When does the finite-range well √r (1 − r)² first bind in the s wave? Pointwise and averaged bounds

Take H = −∇² − g v(r) (ħ = 1, mass ½) in the continuum in three dimensions, with v(r) = √r (1 − r)² for r < 1 and v = 0 beyond. Bound states with ℓ = 0 appear at g = g₁, g₂, …. Write the radial function at zero energy as f, and bound g₁ by iterating from f₀ = 1. Compare the start 1 − r²/3, and the case of ℓ = 1.

Bounds are rounded outwards (lower ones down, upper ones up), and Temple's parameter ρ is rounded down. Errors and gaps come from the printed numbers.

Let h = Gf be the bounded solution of −h″ − 2h′/r = v f on r ≤ 1 with h′(1) = −h(1), which joins on to the radial function 1/r outside. G has a positive kernel and eigenvalues 1/gⱼ, so g₁ lies between the extremes of f/Gf for any positive f (Collatz–Wielandt). Put fₙ₊₁ = Gfₙ.

v f₀ = √r − 2r^(3/2) + r^(5/2)
f₁ = 16/315 − 4r^(5/2)/35 + 8r^(7/2)/63 − 4r^(9/2)/99
f₀/f₁ has its minimum 1/(16/315) = 315/16 = 19.6875 at r = 0, and has its maximum 1/(16/693) = 693/16 = 43.3125 at r = 1.
v f₁ = 16√r/315 − 32r^(3/2)/315 + 16r^(5/2)/315 − 4r³/35 + 16r⁴/45 − 472r⁵/1155 + 16r⁶/77 − 4r⁷/99
f₂ = 2278/1091475 − 64r^(5/2)/11025 + 128r^(7/2)/19845 − 64r^(9/2)/31185 + 2r⁵/525 − 8r⁶/945 + 59r⁷/8085 − 2r⁸/693 + 2r⁹/4455
f₁/f₂ has its minimum (16/315)/(2278/1091475) = 27720/1139 ≈ 24.337 at r = 0, and has its maximum (16/693)/(193/218295) = 5040/193 ≈ 26.114 at r = 1. Then f₃ is found in the same way, but not written out.

G is symmetric, so aᵢ₊ⱼ = ∫₀¹ r² v fᵢ fⱼ dr depends only on i + j, and each aₖ/aₖ₊₁ is a Rayleigh quotient above g₁.
a₀ = 2/7 − 4/9 + 2/11 = 16/693 ≈ 0.02308802
a₁ = 32/2205 − 64/2835 + 32/3465 − 2/105 + 16/315 − 59/1155 + 16/693 − 2/495 = 193/218295 ≈ 0.0008841247, a₀/a₁ = 5040/193 ≈ 26.11399
a₂ ≈ 0.0000348160953, a₁/a₂ ≈ 25.39414
a₃ ≈ 1.37521148×10⁻⁶, a₂/a₃ ≈ 25.31690
a₄ ≈ 5.43404306×10⁻⁸, a₃/a₄ ≈ 25.30733

Temple's inequality needs a number ρ ≤ g₂. Here Tr G = ∫₀¹ r v dr = 16/315 ≈ 0.050794, so g₁ ≤ a₁/a₂ ≤ 25.4 gives g₂ ≥ 1/(16/315 − 1/25.4) ≥ 87.5. With ρ = 87.5, g₁ ≥ (ρaₖ₊₁ − aₖ)/(ρaₖ₊₂ − aₖ₊₁) if the numerator is positive, and k = 0 gives about 0.0542729/0.00216228. The row for fₙ gives the extremes of fₙ₋₁/fₙ, and then Temple's lower and Rayleigh's upper bound from the unrounded moments up to a₂ₙ, each pair with its relative gap.

iterate | least ratio | greatest | gap/g₁ | Temple | Rayleigh | gap/g₁
f₁ | 19.6 | 43.4 | 94% | 25.09 | 25.395 | 1.2%
f₂ | 24.33 | 26.12 | 7.1% | 25.3034 | 25.3074 | 0.016%
f₃ | 25.16 | 25.395 | 0.93% | 25.305873 | 25.305940 | 0.00026%

A validated node count gives 25.3059151 < g₁ < 25.3059152, and g₂ ≈ 192.2. Measured from the middle of that interval, the last step divided the least ratio's error by 6.7 and Rayleigh's by 60. Knowing g₂ ≥ 192 would raise Temple's bound at f₂ to 25.305882, and cut its error from 0.0099% to 0.00013%.

Starting instead from f₀ = 1 − r²/3:
v f₀ = √r − 2r^(3/2) + 2r^(5/2)/3 + 2r^(7/2)/3 − r^(9/2)/3
f₁ = 6304/135135 − 4r^(5/2)/35 + 8r^(7/2)/63 − 8r^(9/2)/297 − 8r^(11/2)/429 + 4r^(13/2)/585
f₀/f₁ has an interior minimum just above 21.4 at r ≈ 0.012, and has its maximum (2/3)/(928/45045) = 15015/464 ≈ 32.360 at r = 1.
v f₁ = 6304√r/135135 − 12608r^(3/2)/135135 + 6304r^(5/2)/135135 − 4r³/35 + 16r⁴/45 − 4108r⁵/10395 + 4384r⁶/27027 + 332r⁷/19305 − 16r⁸/495 + 4r⁹/585
f₂ = 16108/8513505 − 25216r^(5/2)/4729725 + 50432r^(7/2)/8513505 − 25216r^(9/2)/13378365 + 2r⁵/525 − 8r⁶/945 + 1027r⁷/145530 − 548r⁸/243243 − 166r⁹/868725 + 8r¹⁰/27225 − r¹¹/19305
f₁/f₂ has its minimum (6304/135135)/(16108/8513505) = 99288/4027 ≈ 24.656 at r = 0, and has its maximum (928/45045)/(747827/936485550) = 19293120/747827 ≈ 25.799 at r = 1.
a₀ = 2/7 − 4/9 + 2/33 + 8/39 − 2/27 − 4/153 + 2/171 = 161344/8729721 ≈ 0.01848215
a₁ ≈ 0.00072162697, a₀/a₁ ≈ 25.61178
a₂ ≈ 0.000028475483, a₁/a₂ ≈ 25.34204
So a₁/a₂ gives g₁ ≤ 25.343, an error of 0.15% instead of 0.35%, and f₁/f₂ lies between 24.65 and 25.80, a gap of 4.5% instead of 7.1%.

For ℓ = 1, the radial function is r f, −h″ − 4h′/r = v f with h′(1) = −3h(1), and aᵢ₊ⱼ = ∫₀¹ r⁴ v fᵢ fⱼ dr. From f₀ = 1:
v f₀ = √r − 2r^(3/2) + r^(5/2)
f₁ = 16/945 − 4r^(5/2)/55 + 8r^(7/2)/91 − 4r^(9/2)/135
f₀/f₁ has its minimum 1/(16/945) = 945/16 = 59.0625 at r = 0, and has its maximum 1/(16/6435) = 6435/16 = 402.1875 at r = 1.
v f₁ = 16√r/945 − 32r^(3/2)/945 + 16r^(5/2)/945 − 4r³/55 + 1168r⁴/5005 − 37592r⁵/135135 + 1808r⁶/12285 − 4r⁷/135
f₂ = 24394/127702575 − 64r^(5/2)/51975 + 128r^(7/2)/85995 − 64r^(9/2)/127575 + r⁵/550 − 584r⁶/135135 + 18796r⁷/4729725 − 226r⁸/135135 + r⁹/3645
f₁/f₂ has its minimum (16/945)/(24394/127702575) = 1081080/12197 ≈ 88.635 at r = 0, and has its maximum (16/6435)/(1/52650) = 1440/11 ≈ 130.91 at r = 1.
a₀ = 2/11 − 4/13 + 2/15 = 16/2145 ≈ 0.007459207
a₁ = 1/17550 ≈ 0.00005698006, a₀/a₁ = 1440/11 ≈ 130.9091
a₂ ≈ 5.004743×10⁻⁷, a₁/a₂ ≈ 113.8521
a₃ ≈ 4.540463×10⁻⁹, a₂/a₃ ≈ 110.2254
a₄ ≈ 4.155892×10⁻¹¹, a₃/a₄ ≈ 109.2536
Tr G² = 116/1216215 ≈ 0.000095378 and g₁ ≤ a₁/a₂ ≤ 113.9 allow ρ = 233. Temple's quotient at f₂ is about (5.57454×10⁻⁷)/(5.14276×10⁻⁹), so the moments give 108.39 ≤ g₁ ≤ 109.26, while f₁/f₂ lies between 88 and 131. These gaps are 0.80% and 40% of the node count's g₁ ≈ 108.8.